Local-energy lower bounds in the S sector of charges −2, −1, +3 with masses 4, 1, 6

Particles 1, 2 and 3 have charges −2, −1, +3 and masses 4, 1, 6, and move in continuous space. With ħ = 1,
H = p₁²/8 + p₂²/2 + p₃²/12 − 6/r₁ − 3/r₂ + 2/r₁₂,
where r₁ and r₂ are measured from particle 3 and p₃ = −p₁ − p₂.
The S sector has L = 0 and even parity. Its continuum starts at E∞ = −43.2, the 1s energy of the pair (1, 3), whose reduced mass is 2.4. Bound the bottom E₁ of its spectrum from below without knowing any higher level, with gaps relative to the binding energy B = E∞ − E₁.

Bounds and the final range are rounded outwards (lower ends down, upper ends up). Gaps come from the printed numbers.

Barta's inequality. Take φ = exp(−S), which needn't be normalizable. Writing ψ = φf gives ⟨H⟩ = ∫ |φ|² Σᵢ|∇ᵢf|²/(2mᵢ) + ⟨Hφ/φ⟩, so E₁ is at least the infimum of the local energy Hφ/φ = V + Σᵢ(ΔᵢS − |∇ᵢS|²)/(2mᵢ). The poles of the potential V cancel if S's slope in each distance is exactly that pair's reduced mass times its attraction, here 2.4 × 6, (6/7) × 3 and −0.8 × 2. That gives S₀ = 14.4r₁ + (18/7)r₂ − 1.6r₁₂ and, with θᵢ the angle at particle i,
Hφ/φ = −1703/35 + 5.76 cos θ₁ + (144/35) cos θ₂ − (216/35) cos θ₃.
This is least on a straight line, since a stationary triangle would need all three cosines' coefficients to share a strict sign. With particle 1, 2 or 3 in the middle it is −9883/175, −9307/175 or −5707/175, so E₁ ≥ −9883/175. Dropping the repulsion and p₃² gives −76.5, which is worse. From above, 111 Hylleraas terms give E₁ ≤ −43.66348, which sets the scale B ≈ 0.4635.

Cubic corrections. Take S = S₀ + P/(ℓ² + r₁² + r₂²) with ℓ = 0.2, where the cubic P leaves those slopes unchanged wherever two particles meet. Hφ/φ is concave in P, so the best P solves a convex problem. Its terms were dropped one at a time, always the one least missed on a sample of triangles. The table admits them in the reverse order, and gives the best bound so far:
term added | E₁ ≥ | gap/B
r₂(r₁² − r₁₂²) | −9883/175 | 28
r₁₂² | −53.51 | 21
r₁³ | −47.99 | 9.3
[r₁r₂(r₁ + r₂ − r₁₂) + r₁₂(r₁² + r₂²)/2] | −47.42 | 8.1
r₂³ | −46.55 | 6.2
r₁₂³ | −46.52 | 6.2
r₁(r₂² − r₁₂²) | −45 | 2.9
r₂² | −44.73 | 2.3
r₁² | −44.331 | 1.4
r₁₂(r₁² − r₂²) | −44.331 | 1.4
With all the terms, ℓ = 0.07 gives −44.67, ℓ = 0.5 gives −45.27 and ℓ = 1 gives −46.9.

Certificates. Clearing denominators turns Hφ/φ − E into a polynomial of degree 11, and its Bernstein coefficients are checked to be nonnegative on boxes of size and shape that cover all triangles, however large. With P's coefficients rounded, which can cost a little,
P = 0.21r₁₂² − 2r₁³ − 0.96r₂(r₁² − r₁₂²) proves E₁ ≥ −48.02;
P = 0.17r₁₂² − 2.7r₁³ − r₂(r₁² − r₁₂²) + 0.25[r₁r₂(r₁ + r₂ − r₁₂) + r₁₂(r₁² + r₂²)/2] proves E₁ ≥ −47.53;
P = 0.343r₁² + 0.168r₂² + 0.0593r₁₂² − 2.6r₁³ − 1.19r₂³ − 0.5r₁₂³ − 0.645r₁(r₂² − r₁₂²) − 1.52r₂(r₁² − r₁₂²) + 1.25[r₁r₂(r₁ + r₂ − r₁₂) + r₁₂(r₁² + r₂²)/2] proves E₁ ≥ −44.362. On a few triangles, the local energy of S₀ compares as follows with that for the last P, whose three parts use the unrounded slopes:
r₁, r₂, r₁₂ | Hφ/φ for S₀ | S's three slopes | V | terms linear in S | quadratic term | Hφ/φ
0.07, 0.14, 0.07 | −56.47 | 14.5, 2.38, −0.978 | −78.571 | 89.217 | −54.722 | −44.076
0.07, 0.14, 0.21 | −32.61 | 14.4, 2.93, −0.512 | −97.619 | 104.643 | −38.125 | −31.101
0.07, 0.35, 0.28 | −56.47 | 14.4, 1.44, 0.119 | −87.14 | 90.82 | −47.60 | −43.92
0.07, 0.35, 0.42 | −32.61 | 14.3, 1.54, 0.306 | −89.52 | 88.14 | −41.76 | −43.14
0.14, 0.07, 0.07 | −53.18 | 13.5, 2.74, −1.11 | −57.14 | 65.12 | −48.80 | −40.82
0.21, 0.28, 0.35 | −41.91 | 12.9, 2.27, −0.0396 | −33.57 | 30.73 | −37.65 | −40.49
0.28, 0.35, 0.07 | −56.47 | 13.2, 2.23, −1.17 | −1.43 | 6.77 | −45.93 | −40.59
0.35, 0.14, 0.28 | −48.63 | 11.8, 3.13, −0.563 | −31.43 | 37.48 | −37.89 | −31.84

What holds the cubic bound down at ℓ = 0.2. The dual optimum (uncertified) is a distribution over the triangles where Hφ/φ is least. Each row merges nearby triangles and shows the heaviest:
weight | r₁, r₂, r₁₂
48% | infinitely large, as 0.01 : 1.00 : 1.00
39% | 0.103, 0.416, 0.461
6% | 0.050, 0.241, 0.191 (flat)
4% | infinitely large, as 1.00 : 1.00 : ≈ 0 (flat)
3% | 0.095, 0.104, 0.009 (flat)
< 1% | all others

Higher degrees. Take S = S₀ + P/(ℓ² + r₁² + r₂²)ⁿ, with P of degree 2n + 1 and ℓ from a coarse scan:
n | coefficients | ℓ | E₁ ≥ | gap/B | seconds
1 | 10 | 0.2 | −44.331 | 1.4 | 0.9
2 | 40 | 0.2 | −43.7157 | 0.11 | 7
3 | 98 | 0.2 | −43.67148 | 0.017 | 50
So −43.67148 ≤ E₁ ≤ −43.66348. The binding energy lies between 0.46348 and 0.47148.